Order of two Bloch levels at H in a hexagonal lattice with space group P6/mmm

A particle in the infinite continuum has H = −∇² + V, with

V = −0.1 C₁ − 0.05 C₂
C₁ = cos x + cos y + cos(x − y)
C₂ = [cos x + cos y + cos(x − y)] cos z

The coordinates are the phases bᵢ·r of the cell's reciprocal basis, so ∇² = ∂x² + ∂x∂y + ∂y² + 0.25∂z², with energies in units of ħ²b₁²/2m. Reciprocal vectors G = (h, j, l) have integer entries, and |G|² = h² + hj + j² + 0.25l².

At Bloch vectors ±k, with k = (1/3, 1/3, 1/2), sector A is odd under (x, y, z) → (−x, −x + y, z), (x, y, −z) and (−x, −y, z). Sector B is even under (−y, −x, z) and (x, y, −z), and odd under (y, x, z). Bound their lowest levels, E_A and E_B, and Δ = E_B − E_A.

Bounds are rounded outwards (lower ones down, upper ones up). Percentages, and bounds on Δ for this V, come from the printed numbers.

Term by term, V ≥ v = −(0.1×3 + 0.05×3) = −0.45.

Sector A has symmetrized waves of kinetic energy 19/48, 43/48, 67/48, …, of which 14 are needed.

function | kinetic energy t | mean square
f₁ = sin(2x/3 − y/3) sin(z/2) + sin(x/3 + y/3) sin(z/2) | 19/48 | 1/2
f₂ = sin(2x/3 − y/3) sin(3z/2) + sin(x/3 + y/3) sin(3z/2) | 43/48 | 1/2
f₃ = sin(4x/3 − 2y/3) sin(z/2) + sin(2x/3 + 2y/3) sin(z/2) | 67/48 | 1/2
f₄ = sin(4x/3 − 2y/3) sin(3z/2) + sin(2x/3 + 2y/3) sin(3z/2) | 91/48 | 1/2
f₅ = sin(5x/3 − y/3) sin(z/2) + sin(4x/3 + y/3) sin(z/2) | 115/48 | 1/2
f₆ = sin(5x/3 − 4y/3) sin(z/2) + sin(x/3 + 4y/3) sin(z/2) | 115/48 | 1/2
f₇ = sin(4x/3 − 5y/3) sin(z/2) − sin(x/3 − 5y/3) sin(z/2) | 115/48 | 1/2
f₈ = sin(5x/3 − y/3) sin(3z/2) + sin(4x/3 + y/3) sin(3z/2) | 139/48 | 1/2
f₉ = sin(5x/3 − 4y/3) sin(3z/2) + sin(x/3 + 4y/3) sin(3z/2) | 139/48 | 1/2
f₁₀ = sin(4x/3 − 5y/3) sin(3z/2) − sin(x/3 − 5y/3) sin(3z/2) | 139/48 | 1/2
f₁₁ = sin(7x/3 − 2y/3) sin(z/2) + sin(5x/3 + 2y/3) sin(z/2) | 211/48 | 1/2
f₁₂ = sin(7x/3 − 5y/3) sin(z/2) + sin(2x/3 + 5y/3) sin(z/2) | 211/48 | 1/2
f₁₃ = sin(7x/3 − 2y/3) sin(3z/2) + sin(5x/3 + 2y/3) sin(3z/2) | 235/48 | 1/2
f₁₄ = sin(7x/3 − 5y/3) sin(3z/2) + sin(2x/3 + 5y/3) sin(3z/2) | 235/48 | 1/2

C₁f₁ = −(1/2) f₁ + (1/2) f₃ + (1/2) f₅ + (1/2) f₆
C₂f₁ = (1/4) f₁ − (1/4) f₂ − (1/4) f₃ + (1/4) f₄ − (1/4) f₅ − (1/4) f₆ + (1/4) f₈ + (1/4) f₉
Vf₁ = 0.0375 f₁ + 0.0125 f₂ − 0.0375 f₃ − 0.0125 f₄ − 0.0375 f₅ − 0.0375 f₆ − 0.0125 f₈ − 0.0125 f₉
C₁f₃ = (1/2) f₁ + (1/2) f₅ + (1/2) f₇ + (1/2) f₁₁ + (1/2) f₁₂
C₂f₃ = −(1/4) f₁ + (1/4) f₂ − (1/4) f₅ − (1/4) f₇ + (1/4) f₈ + (1/4) f₁₀ − (1/4) f₁₁ − (1/4) f₁₂ + (1/4) f₁₃ + (1/4) f₁₄
Vf₃ = −0.0375 f₁ − 0.0125 f₂ − 0.0375 f₅ − 0.0375 f₇ − 0.0125 f₈ − 0.0125 f₁₀ − 0.0375 f₁₁ − 0.0375 f₁₂ − 0.0125 f₁₃ − 0.0125 f₁₄

So f₁ has energy θ = 19/48 + 0.0375 = 13/30, and squared couplings (after normalization) w₂ = 0.0125² = 1/6400, w₃ = 0.0375² = 9/6400, w₄ = 0.0125² = 1/6400, w₅ = 0.0375² = 9/6400, w₆ = 0.0375² = 9/6400, w₈ = 0.0125² = 1/6400 and w₉ = 0.0125² = 1/6400. Orthogonal to f₁ and f₃, H ≥ t + v ≥ 43/48 − 0.45 = 107/240. So E = 0.4232 is a lower bound if the Schur complement of H − E on f₁ and f₃ is nonnegative. Each other function lowers that by at most the product of its couplings over t + v − E, which leaves 1/2 × [[a, b], [b, c]], with
a = 19/1875 − (1/6400)/(679/30000) − (1/6400)/(30679/30000) − 0.0028125/(45679/30000) − 0.0003125/(60679/30000) ≥ 0.00107
c = 29179/30000 − (1/6400)/(679/30000) − 0.0028125/(45679/30000) − 0.0003125/(60679/30000) − 0.0028125/(105679/30000) − 0.0003125/(120679/30000) ≥ 0.96285
|b| = |−0.0375 + (1/6400)/(679/30000) − (9/6400)/(45679/30000) − (1/6400)/(60679/30000)| ≤ 0.0316
As a > 0 and ac ≥ b², E_A ≥ 0.4232. From above, f₁ + u f₃ has energy (13/30 − 0.075 u + (67/48) u²)/(1 + u²), and u = 0.039 gives E_A ≤ 0.4319.

Sector B starts at t = 19/48, 43/48, 67/48, …, of which 14 are needed.

function | t | mean square
g₁ = sin(2x/3 − y/3) cos(z/2) + sin(x/3 − 2y/3) cos(z/2) | 19/48 | 1/2
g₂ = sin(2x/3 − y/3) cos(3z/2) + sin(x/3 − 2y/3) cos(3z/2) | 43/48 | 1/2
g₃ = sin(4x/3 − 2y/3) cos(z/2) + sin(2x/3 − 4y/3) cos(z/2) | 67/48 | 1/2
g₄ = sin(4x/3 − 2y/3) cos(3z/2) + sin(2x/3 − 4y/3) cos(3z/2) | 91/48 | 1/2
g₅ = sin(5x/3 − y/3) cos(z/2) + sin(x/3 − 5y/3) cos(z/2) | 115/48 | 1/2
g₆ = sin(5x/3 − 4y/3) cos(z/2) + sin(4x/3 − 5y/3) cos(z/2) | 115/48 | 1/2
g₇ = sin(4x/3 + y/3) cos(z/2) − sin(x/3 + 4y/3) cos(z/2) | 115/48 | 1/2
g₈ = sin(5x/3 − y/3) cos(3z/2) + sin(x/3 − 5y/3) cos(3z/2) | 139/48 | 1/2
g₉ = sin(5x/3 − 4y/3) cos(3z/2) + sin(4x/3 − 5y/3) cos(3z/2) | 139/48 | 1/2
g₁₀ = sin(4x/3 + y/3) cos(3z/2) − sin(x/3 + 4y/3) cos(3z/2) | 139/48 | 1/2
g₁₁ = sin(7x/3 − 2y/3) cos(z/2) + sin(2x/3 − 7y/3) cos(z/2) | 211/48 | 1/2
g₁₂ = sin(7x/3 − 5y/3) cos(z/2) + sin(5x/3 − 7y/3) cos(z/2) | 211/48 | 1/2
g₁₃ = sin(7x/3 − 2y/3) cos(3z/2) + sin(2x/3 − 7y/3) cos(3z/2) | 235/48 | 1/2
g₁₄ = sin(7x/3 − 5y/3) cos(3z/2) + sin(5x/3 − 7y/3) cos(3z/2) | 235/48 | 1/2

C₁g₁ = −(1/2) g₁ + (1/2) g₃ + (1/2) g₅ + (1/2) g₆
C₂g₁ = −(1/4) g₁ − (1/4) g₂ + (1/4) g₃ + (1/4) g₄ + (1/4) g₅ + (1/4) g₆ + (1/4) g₈ + (1/4) g₉
Vg₁ = 0.0625 g₁ + 0.0125 g₂ − 0.0625 g₃ − 0.0125 g₄ − 0.0625 g₅ − 0.0625 g₆ − 0.0125 g₈ − 0.0125 g₉
C₁g₃ = (1/2) g₁ + (1/2) g₆ + (1/2) g₇ + (1/2) g₁₁ + (1/2) g₁₂
C₂g₃ = (1/4) g₁ + (1/4) g₂ + (1/4) g₆ + (1/4) g₇ + (1/4) g₉ + (1/4) g₁₀ + (1/4) g₁₁ + (1/4) g₁₂ + (1/4) g₁₃ + (1/4) g₁₄
Vg₃ = −0.0625 g₁ − 0.0125 g₂ − 0.0625 g₆ − 0.0625 g₇ − 0.0125 g₉ − 0.0125 g₁₀ − 0.0625 g₁₁ − 0.0625 g₁₂ − 0.0125 g₁₃ − 0.0125 g₁₄

Here θ = 19/48 + 0.0625 = 11/24, and w₂ = 0.0125² = 1/6400, w₃ = 0.0625² = 1/256, w₄ = 0.0125² = 1/6400, w₅ = 0.0625² = 1/256, w₆ = 0.0625² = 1/256, w₈ = 0.0125² = 1/6400 and w₉ = 0.0125² = 1/6400. Keeping g₁ and g₃, with E = 0.4353 below 43/48 − 0.45:
a = 691/30000 − (1/6400)/(79/7500) − (1/6400)/(7579/7500) − 0.0078125/(11329/7500) − 0.0003125/(15079/7500) ≥ 0.00271
c = 1801/1875 − (1/6400)/(79/7500) − 0.0078125/(11329/7500) − 0.0003125/(15079/7500) − 0.0078125/(26329/7500) − 0.0003125/(30079/7500) ≥ 0.93806
|b| = |−0.0625 + (1/6400)/(79/7500) − (1/256)/(11329/7500) − (1/6400)/(15079/7500)| ≤ 0.05033
As a > 0 and ac ≥ b², E_B ≥ 0.4353. From above, g₁ + u g₃ has energy (11/24 − 0.125 u + (67/48) u²)/(1 + u²), and u = 0.066 gives E_B ≤ 0.4542.

So far 0.0034 ≤ Δ ≤ 0.031, which already puts A lower. Now let P project on a sector's n functions of least kinetic energy, listed above or not. Ritz's upper bound ignores the rest. Schur's lower bound keeps the couplings to them, but lowers V to −0.45 among them. Aronszajn's lowers W = V + 0.45 ≥ 0 to WP(PWP)⁻¹PW, and also bounds the second level, which Temple's inequality needs.

sector | n | Ritz (upper) | Schur | Aronszajn | Temple | (upper − best lower)/splitting | time
A | 1 | 0.434 | 0.421 | 0.422 | 0.180 | 62% | 5 ms
A | 3 | 0.4316 | 0.4294 | 0.4294 | 0.4251 | 11% | 5 ms
A | 8 | 0.43001 | 0.42985 | 0.42986 | 0.42940 | 0.77% | 5 ms
A | 20 | 0.4298851 | 0.4298831 | 0.4298831 | 0.4298681 | 0.010% | 5 ms
A | 46 | 0.42988327 | 0.42988326 | 0.42988326 | 0.42988323 | 5.2×10⁻⁵% | 10 ms
B | 1 | 0.459 | 0.433 | 0.433 | no bound | 134% | 5 ms
B | 3 | 0.4540 | 0.4481 | 0.4482 | 0.4359 | 30% | 3 ms
B | 8 | 0.44943 | 0.44924 | 0.44924 | 0.44858 | 0.98% | 3 ms
B | 20 | 0.4492805 | 0.4492720 | 0.4492721 | 0.4492008 | 0.043% | 6 ms
B | 46 | 0.44927270 | 0.44927267 | 0.44927267 | 0.44927247 | 0.00015% | 9 ms

Hence 0.01938940 ≤ Δ ≤ 0.01938944, and A is lower. Among all the levels at this k (uncertified), E_A is shared by bands 3 and 4 and E_B is shared by bands 5 and 6.

First-order perturbation theory gives Δ = 0.025. Second order gives 13/30 − (1/6400)/0.5 − (9/6400)/1 − (1/6400)/1.5 − 0.0028125/2 − 0.0003125/2.5 ≈ 0.429979 for A, which is provably too high, by about 0.49% of |Δ|. For B it gives 11/24 − (1/6400)/0.5 − (1/256)/1 − (1/6400)/1.5 − 0.0078125/2 − 0.0003125/2.5 ≈ 0.449979, which is provably too high, by about 3.6% of |Δ|.

By Hellmann–Feynman, ⟨C⟩ is a level's slope in that term's amplitude. The means in the converged states are uncertified, and the last column is proved.

term | mean in f₁ | in state A | in g₁ | in state B | Δ without the term
C₁ | −1/2 | −0.42 | −1/2 | −0.36 | [0.0249, 0.0250]
C₂ | 1/4 | 0.23 | −1/4 | −0.16 | [−0.000001, 0.000001]